Frustrating spins 1/2 on an 11-site fragment of the triangular lattice

All 11 sites have spin s = 1/2. H = Σ J Sᵢ·Sⱼ over 20 bonds:
J = 2 on 1–2, 2–5, 3–4, 3–7, 5–9, 7–10, 8–9, 10–11
J = 1 on 2–6, 3–6, 6–9, 6–10
J = x on 1–5, 2–3, 4–7, 5–6, 5–8, 6–7, 7–11, 9–10
As x rises from 0, bound the first point x* at which the ground state's total spin changes.

Bounds are rounded outwards (lower ones down, upper ones up), and the intercepts and slopes of the states' lines are rounded up. Percentages come from the printed bounds.

Write H = A + xB. For x ≤ 0, Lieb–Mattis applies to the sublattices {1,4…8,11} and {2,3,9,10}, of spins 7×1/2 = 7/2 and 4×1/2 = 2, so S = 3/2. Let E be the lowest energy with S = 3/2, and F that of the other 5 sectors. Certified diagonalization (<0.1 s) gives, at x = 0:
S | multiplets | energy ≥ | slope ⟨B⟩ ≤
1/2 | 132 | −8.066 | 1.039
3/2 | 165 | −8.376 | 1.478
5/2 | 110 | −5.881 | 1.536
7/2 | 44 | −3.048 | 1.358
9/2 | 10 | 0.813 | 1.896
The one sector left out has energy ≥ 4.999.

Split B into solvable pieces, with S(…) summing spins:
  S₅·S(1,6,8) ≥ −(1/2)×(3/2 + 1) = −1.25; likewise S₇·S(4,6,11)
  S₂·S₃ ≥ −(1/2)×(1/2 + 1) = −0.75; likewise S₉·S₁₀
So B ≥ −2×1.25 − 2×0.75 = −4. By Weyl, F ≥ −8.066 − 4x while E's state at x = 0 gives E ≤ −8.375 + 1.478x, so x* ≥ 0.309/5.478 ≥ 0.0564.

E and F are concave, so they lie above their chords and below their states' lines ⟨A⟩ + x⟨B⟩. The spin holds while one of E's lines is under F's chords, and has changed once one of F's lines is under E's chords. A coarse scan first finds the spin changed at x = 1, so start there.
x = 1: E ≥ −7.092 with line −8.04 + 0.95x, and F ≥ −7.413 (S = 1/2) with line −6.764 − 0.648x.
  −8.375 + 1.478x minus F's chord is −0.309 at 0 and 0.516 at 1, so x* ≥ 1×0.309/0.825 ≥ 0.37.
  −6.764 − 0.648x minus E's chord is 1.612 at 0 and −0.32 at 1, so x* ≤ 1×1.612/1.932 ≤ 0.84.
x = 0.5: E ≥ −7.675 with line −8.331 + 1.314x, and F ≥ −7.608 (S = 1/2) with line −7.989 + 0.764x.
  [0, 0.5] is safe: at worst, at 0.5, −7.674 < −7.608.
  −8.331 + 1.314x minus F's chord is −0.066 at 0.5 and 0.396 at 1, so x* ≥ 0.5 + 0.5×0.066/0.462 ≥ 0.571.
  −7.989 + 0.764x minus E's chord is 0.068 at 0.5 and −0.133 at 1, so x* ≤ 0.5 + 0.5×0.068/0.201 ≤ 0.670.
x = 0.7: E ≥ −7.422 with line −8.271 + 1.215x, and F ≥ −7.473 (S = 1/2) with line −7.873 + 0.574x.
  −8.331 + 1.314x minus F's chord is −0.066 at 0.5 and 0.0618 at 0.7, so x* ≥ 0.5 + 0.2×0.066/0.1278 ≥ 0.603.
  −7.873 + 0.574x minus E's chord is 0.089 at 0.5 and −0.0492 at 0.7, so x* ≤ 0.5 + 0.2×0.089/0.1382 ≤ 0.629.
x = 0.62: E ≥ −7.5205 with line −8.3003 + 1.2579x, and F ≥ −7.522 (S = 1/2) with line −7.9307 + 0.6595x.
  −8.3003 + 1.2579x minus F's chord is −0.06335 at 0.5 and 0.001598 at 0.62, so x* ≥ 0.5 + 0.12×0.06335/0.064948 ≥ 0.6170.
  −7.9307 + 0.6595x minus E's chord is 0.07405 at 0.5 and −0.00131 at 0.62, so x* ≤ 0.5 + 0.12×0.07405/0.07536 ≤ 0.6180.

So 0.6170 ≤ x* ≤ 0.6180. The width is 0.16% of the lower end, and Weyl's bound reached 9.1% of that end. To first order in x, S = 1/2 would cross at (−8.066 + 8.376)/(1.478 − 1.039) ≈ 0.706. Classical spins start to cant near 0.389. Further diagonalization finds a ground state with S = 1/2 at x = 0.62, 1, 1.5 and 2; S = 3/2 at x = 3, 5 and 10.